Testing the largest local energy for a quadratic-plus-sextic potential in three dimensions

(a) A particle in three dimensions has H = −∇² + V with V = r⁶/4 + r²/4 (ħ²/2m = 1). E₀ is its lowest energy with angular momentum ℓ = 1. Writing ψ = rYf(r), with Y a spherical harmonic, makes f a radial function in 5 dimensions, with ∇²f = f″ + 4f′/r and weight r⁴. Let φ > 0 stand for f and have −φ′/φ = W, where W = r/2 − 3r³. Prove or refute the claim E₀ ≤ sup Hφ/φ.
(b) As in (a), with V = 2r⁶ + r²/4 and W = −3r³/2.

Bounds are rounded outwards (lower ones down, upper ones up). Gaps and percentages come from the rounded numbers as printed.

(a) The local energy is U = Hφ/φ = V + div W − W², where div W = W′ + 4W/r. Here
  div W = 5/2 − 21r² and W² = 9r⁶ − 3r⁴ + r²/4
  U = −35r⁶/4 + 3r⁴ − 21r² + 5/2
  5/2 − U = 35r⁶/4 − 3r⁴ + 21r² = (35/4)r²(r² − 6/35)² + 726r²/35 ≥ 0
so sup U ≤ 5/2 = 2.5. That would bound E₀ if φ were a trial state, but it is not normalizable.

The other half of Barta's inequality, E₀ ≥ inf U, holds for any other W too, and needs no decay. With W = ar, U = r⁶/4 + (1/4 − a²)r² + 5a, and inf U is largest near a = 1.52. For W = 3r/2,
  div W = 15/2 and W² = 9r²/4
  U = r⁶/4 − 2r² + 15/2
  U − 21/4 = r⁶/4 − 2r² + 9/4 = (1/4)r²(r² − 2)² + (r² − 3/2)² ≥ 0
so E₀ ≥ 21/4 = 5.25. That exceeds 5/2, so the claim is false.

Upper bound. The state f = e^(−ar²/2) has ⟨rⁿ⁺²⟩/⟨rⁿ⟩ = (n + 5)/(2a), and kinetic energy 5a/2. So ⟨H⟩ = 5a/2 + 315/(32a³) + 5/(8a), which has a minimum near a = 1.89, and a = 2 gives E₀ ≤ 5 + 315/256 + 5/16 = 1675/256 < 6.55.

So 5.25 ≤ E₀ ≤ 6.55, a gap of 21% of the height above the bottom of the well. Numerically (uncertified) E₀ ≈ 6.340. On the same scale the lower bound misses it by 17%, and the upper by 3.3%.

(b) Here
  div W = −21r²/2 and W² = 9r⁶/4
  U = −r⁶/4 − 41r²/4
  −U = r⁶/4 + 41r²/4 ≥ 0
so sup U ≤ 0. That would bound E₀ if φ were a trial state, but it is not normalizable.

With W = ar, U = 2r⁶ + (1/4 − a²)r² + 5a, and inf U is largest near a = 2.50. For W = 2r,
  div W = 10 and W² = 4r²
  U = 2r⁶ − 15r²/4 + 10
  U − 8 = 2r⁶ − 15r²/4 + 2 = 2r²(r² − 3/4)² + 3(r² − 13/16)² + 5/256 ≥ 0
so E₀ ≥ 8. That exceeds 0, so the claim is false.

Upper bound. The state f = e^(−ar²/2) has ⟨rⁿ⁺²⟩/⟨rⁿ⟩ = (n + 5)/(2a), and kinetic energy 5a/2. So ⟨H⟩ = 5a/2 + 315/(4a³) + 5/(8a), which has a minimum near a = 3.14, and a = 3 gives E₀ ≤ 15/2 + 35/12 + 5/24 = 85/8 < 10.63.

So 8.00 ≤ E₀ ≤ 10.63, a gap of 26% of the height above the bottom of the well. Numerically (uncertified) E₀ ≈ 10.279. On the same scale the lower bound misses it by 22%, and the upper by 3.4%.